A ring of 24 squares around 1/10 of a flux quantum

A · B C · ·
D E F G H I
J K ○ ○ L M
N O ○ ○ P ·
Q R S T U ·
V W X · · ·

A flux f = 1/10 threads the hole ○, and the lettered unit squares are field-free, with Neumann walls. Bound the lowest eigenvalue λ₁ of the continuum magnetic Laplacian.

Bounds, including those on the difference between two levels, are rounded outwards (lower ones down, upper ones up). Gaps and that difference come from the printed bounds.

For an upper bound, let ψ have constant modulus, and let its phase change only across the strips from the hole to the outside: P and T of length 1; BF, CG, JK, LM, NO and SX of length 2. They add like resistors, to Σ1/length = 5, so λ₁ ≤ (π/5)²/(24×5) ≤ 0.00329.

From below, split ψ into its means on the squares and a remainder, which costs at least π². That gives 1/λ₁ ≤ 1/a + 1/π², where a is the lowest level of the squares' graph Laplacian, with the phase π/5 on RS and WX. Less 0.00163, that matrix has these Gaussian pivots:

square | neighbours | diagonal | pivot
A | D | 0.99837 | 0.998
B | C F | 1.99837 | 1.998
C | B G | 1.99837 | 1.498
D | A E J | 2.99837 | 1.997
E | D F K | 2.99837 | 2.498
F | B E G | 2.99837 | 1.930
G | C F H | 2.99837 | 1.409
H | G I L | 2.99837 | 2.289
I | H M | 1.99837 | 1.561
J | D K N | 2.99837 | 2.357
K | E J O | 2.99837 | 1.744
L | H M P | 2.99837 | 2.427
M | I L | 1.99837 | 0.673
N | J O Q | 2.99837 | 2.396
O | K N R | 2.99837 | 1.683
P | L U | 1.99837 | 1.154
Q | N R V | 2.99837 | 2.394
R | O Q S W | 3.99837 | 2.655
S | R T X | 2.99837 | 2.622
T | S U | 1.99837 | 1.617
U | P T | 1.99837 | 0.490
V | Q W | 1.99837 | 1.422
W | R V X | 2.99837 | 1.377
X | S W | 1.99837 | 0.00023

All 24 are positive, so a > 0.00163 and λ₁ ≥ 0.00162. On Crouzeix–Raviart triangles of diameter h:

h | edges | Liu's bound | linear Ritz | gap/Ritz | time
1 | 161 | 0.00178 | 0.00223 | 20% | 20 ms
1/2 | 610 | 0.00189 | 0.00208 | 9.1% | 40 ms
1/4 | 2372 | 0.001949 | 0.002021 | 3.6% | 70 ms
1/8 | 9352 | 0.001970 | 0.001999 | 1.5% | 0.3 s

Given Liu's bound on a higher level, Lehmann–Goerisch with quartic elements encloses two.

f | graph bound | given | λ₁ | λ₂ | strips' bound
1/12 | 0.00112 | λ₃ ≥ 0.249 | 0.001378 to 0.001380 | 0.1506 to 0.1507 | π²/4320 ≤ 0.00229
1/10 | 0.00162 | λ₃ ≥ 0.253 | 0.001984 to 0.001985 | 0.1474 to 0.1475 | π²/3000 ≤ 0.00329
1/6 | 0.00451 | λ₃ ≥ 0.27 | 0.005483 to 0.005484 | 0.1324 to 0.1325 | π²/1080 ≤ 0.00914
1/4 | 0.00998 | λ₃ ≥ 0.295 | 0.01219 to 0.01220 | 0.1117 to 0.1118 | π²/480 ≤ 0.0206
1/3 | 0.0173 | λ₃ ≥ 0.319 | 0.02118 to 0.02119 | 0.09187 to 0.09189 | π²/270 ≤ 0.0366
5/12 | 0.0255 | λ₃ ≥ 0.339 | 0.03137 to 0.03138 | 0.07487 to 0.07488 | 5π²/864 ≤ 0.0572
1/2 | 0.0304 | λ₃ ≥ 0.347 | 0.03753 to 0.03754 | 0.06640 to 0.06642 | π²/120 ≤ 0.0823

At f = 1/2 they avoid crossing by 0.0288 to 0.0289, and the lower quartic state has these probabilities, in percent and uncertified:

7.2   · 4.3 3.6   ·   ·
6.9 6.0 4.5 3.0 1.5 1.1
6.7 6.4   ○   ○ 0.6 0.7
6.6 6.2   ○   ○ 0.1   ·
6.3 5.6 4.0 1.8 0.5   ·
6.1 5.6 4.7   ·   ·   ·